Choosing moments to bound the energy of 7-azaindole in the Pariser–Parr–Pople model

The molecule is C₇H₆N₂, with the SMILES c1cnc2[nH]ccc2c1. Its nine heavy atoms, numbered in that order, have one π orbital each, and the 10 bonds are 1–2–…–9, 1–9 and 4–8. The Hamiltonian is H = −t Σ hᵢⱼ + Σ εᵢnᵢ + U Σ nᵢ↑nᵢ↓ + Σ Vᵢⱼ(nᵢ − zᵢ)(nⱼ − zⱼ), where hᵢⱼ = Σσ (c†ᵢσ cⱼσ + h.c.) hops along a bond. Here t = 2.4 eV and U = 11.26 eV. The site energy εᵢ is −2 eV on nitrogen 3, −10 eV on nitrogen 5, and 0 elsewhere. The core charge zᵢ is 2 on atom 5, and 1 elsewhere. The geometry is idealized as flat, with bonds of 1.4 Å and regular rings. The last sum has each pair of atoms once. At r Å apart, Vᵢⱼ is Ohno's form U/√(1 + (Ur/14.4)²) rounded to 0.01 eV, which at the shortest distances gives 7.59 eV at 1.40 Å, 5.54 eV at 2.265 Å and 5.25 eV at 2.425 Å.

E₀ is the lowest energy of this finite lattice model with 10 π electrons. Which of 10 families of constraints raise a lower bound on it most cheaply?

Bounds are rounded outwards (lower ones down, upper ones up). Unless stated otherwise, gaps and percentages come from the printed numbers.

The Hückel levels are −11.139, −5.269, −3.727, −2.595, −1.576, 1.601, 2.403, 3.302 and 5.000 eV, so 10 free electrons close a shell below a gap of 3.177 eV, at a total of −48.61 eV. With the interaction, the best determinant found gives E₀ ≤ −31.134 eV, and a Lanczos vector of spin 0 over 15,876 determinants gives E₀ ≤ −32.196 eV. Their difference, 1.062 eV, serves as the correlation energy.

A ground state makes the matrix ⟨A†B⟩ positive semidefinite for A, B in any list of operators, and has ⟨A†(Σnᵢ − 10)⟩ = 0, so the least ⟨H⟩ under these conditions is a lower bound. The first list has 1, cᵢσ, nᵢ, nᵢ↑nᵢ↓, cᵢ↑cᵢ↓, the spins Sᵢ and their adjoints. Averaging over spin rotations leaves 270 unknown moments, and the bound is −38.941 eV. No state has the optimal moments found. They make atom 1 empty, single and double with probabilities p₀ = 0.000, p₁ = 0.998 and p₂ = 0.002, for which Cauchy–Schwarz limits √(⟨h₁₂⟩² + ⟨h₁₉⟩²) to √(8p₁)(√p₀ + √p₂) = 0.13, yet they have √(1.219² + 1.438²) = 1.89.

At atom 4 the equations of motion are
  [c₄↑, H] = −2.4c₃↑ − 2.4c₅↑ − 2.4c₈↑ + 11.26n₄↓c₄↑ + φc₄↑,
  [n₄↓c₄↑, H] = 11.26n₄↓c₄↑ + φn₄↓c₄↑ − 2.4(n₄↓c₃↑ − S⁻₄c₃↓ + c†₃↓c₄↑c₄↓) − 2.4(n₄↓c₅↑ − S⁻₄c₅↓ + c†₅↓c₄↑c₄↓) − 2.4(n₄↓c₈↑ − S⁻₄c₈↓ + c†₈↓c₄↑c₄↓),
where φ = 7.59(n₃ − 1) + 7.59(n₅ − 2) + 7.59(n₈ − 1) + 5.54(n₆ − 1) + … is the potential of the other atoms.
They suggest some of these 10 candidates, each taken together with adjoints, spin-rotated images and i ↔ j:
- Hubbard operators: nᵢ↓cᵢ↑ on the 9 atoms
- bond hops: c†ᵢσ cⱼσ′ on the 10 bonds
- spin-dressed electrons: Sᶻᵢcⱼ↑ + S⁻ᵢcⱼ↓ on the 10 bonds
- charge-dressed electrons: nᵢcⱼ↑ on the 10 bonds
- pair-dressed holes: c†ⱼ↓cᵢ↑cᵢ↓ on the 10 bonds
- spin-3/2 operators: S⁺ᵢcⱼ↓ on the 10 bonds
- distant spin dressings: Sᶻᵢcₖ↑ + S⁻ᵢcₖ↓ on the 13 pairs i, k two bonds apart
- distant charge dressings: nᵢcₖ↑ on the 13 pairs i, k two bonds apart
- three-site density matrices: ρ ⪰ 0 on the 13 connected triples
- stationarity conditions: ⟨[H, A†B]⟩ = 0, true of any eigenstate, for A and B of the form cᵢ↑ or nᵢ↓cᵢ↑

Each round tries every candidate left. The table gives the share of the remaining gap that it closes, and in brackets the moments that it adds. Of those that close at least 2% and a third of the round's largest share, the best per added moment is kept. A row ends when its family is kept, and too large means over 3500 moments. We stop after six rounds. Figures for sets whose bounds aren't printed use unrounded values.

candidate | round 1 | round 2 | round 3 | round 4 | round 5 | round 6
Hubbard operators | 44% (108)
bond hops | 78% (397) | 67% (377)
spin-dressed electrons | 0% (337) | 2% (447) | 10% (408) | 26% (677)
charge-dressed electrons | 29% (337) | 64% (447) | 38% (408)
pair-dressed holes | 23% (314) | 0.5% (434) | 10% (408) | 14% (703) | 20% (959) | too large
spin-3/2 operators | 0% (239) | 0% (219) | 0% (180) | 0.2% (167) | <0.1% (128) | 0% (128)
distant spin dressings | 0% (506) | 1% (625) | 6% (565) | 13% (964) | 12% (1207) | too large
distant charge dressings | 7% (494) | 40% (613) | 14% (553) | 25% (769) | 36% (1090)
three-site density matrices | 56% (953) | 41% (884) | 25% (767) | 20% (663) | 16% (546) | 17% (546)
stationarity conditions | 0% (144) | 0% (144) | 0.1% (134) | 0.2% (134) | 0.1% (134) | 1% (113)

round | added | moments | largest block | seconds for the kept set | E₀ ≥ | gap/correlation energy
1 | Hubbard operators | 378 | 18 | 0.1 | −35.970 | 355%
2 | bond hops | 755 | 38 | 0.6 | −33.453 | 118%
3 | charge-dressed electrons | 1163 | 38 | 1.5 | −32.975 | 73%
4 | spin-dressed electrons | 1840 | 58 | 5.0 | −32.770 | 54%
5 | distant charge dressings | 2930 | 84 | 16 | −32.563 | 35%
6 | three-site density matrices | 3476 | 84 | 27 | −32.499 | 29%

The distant charge dressings work together with the Hubbard operators: they raise the bound by 0.495 eV in round 1, but by 1.508 eV in round 2. Once the bond hops are in, the gain from charge-dressed electrons falls from 2.397 eV to 0.478 eV. Leaving one family out of the final set multiplies its gap by 1.87 (Hubbard operators), 1.15 (bond hops), 1.93 (charge-dressed electrons), 1.50 (spin-dressed electrons), 1.59 (distant charge dressings) and 1.21 (three-site density matrices).

Here are some uncertified moments of the optima found, beside the trial state's. Some spin correlations are left out.

moment | round 1 | round 2 | round 6 | trial state
⟨n₁⟩ | 1.042 | 1.053 | 1.058 | 1.061
⟨n₂⟩ | 0.903 | 0.892 | 0.882 | 0.873
⟨n₃⟩ | 1.263 | 1.280 | 1.269 | 1.272
⟨n₄⟩ | 1.045 | 1.034 | 1.032 | 1.027
⟨n₅⟩ | 1.504 | 1.499 | 1.526 | 1.540
⟨n₁↑n₁↓⟩ | 0.229 | 0.210 | 0.226 | 0.235
⟨n₂↑n₂↓⟩ | 0.164 | 0.134 | 0.142 | 0.145
⟨n₃↑n₃↓⟩ | 0.355 | 0.354 | 0.354 | 0.363
⟨n₄↑n₄↓⟩ | 0.251 | 0.230 | 0.233 | 0.235
⟨n₅↑n₅↓⟩ | 0.540 | 0.531 | 0.560 | 0.576
⟨h₁₂⟩ | 1.239 | 1.194 | 1.180 | 1.169
⟨h₁₉⟩ | 1.390 | 1.343 | 1.363 | 1.398
⟨h₂₃⟩ | 1.353 | 1.309 | 1.331 | 1.363
⟨h₃₄⟩ | 1.076 | 1.063 | 1.026 | 1.010
⟨h₄₅⟩ | 1.039 | 1.050 | 1.022 | 1.016
⟨S₁·S₂⟩ | – | – | −0.199 | −0.182
⟨S₁·S₉⟩ | – | – | −0.266 | −0.263
⟨S₂·S₃⟩ | – | – | −0.247 | −0.245
⟨S₃·S₄⟩ | – | – | −0.140 | −0.129

The mean occupations per one-electron orbital, each rounded on its own, are:

level | round 1 | round 2 | round 6 | trial state
−11.139 | 1.849 | 1.842 | 1.855 | 1.864
−5.269 | 1.984 | 1.972 | 1.969 | 1.975
−3.727 | 1.985 | 1.983 | 1.966 | 1.964
−2.595 | 1.958 | 1.926 | 1.917 | 1.933
−1.576 | 1.956 | 1.912 | 1.906 | 1.931
1.601 | 0.085 | 0.125 | 0.131 | 0.100
2.403 | 0.142 | 0.178 | 0.174 | 0.158
3.302 | 0.032 | 0.053 | 0.060 | 0.053
5.000 | 0.009 | 0.010 | 0.022 | 0.022

With the multipliers checked in interval arithmetic, the families kept give −32.499 ≤ E₀ ≤ −32.196 eV.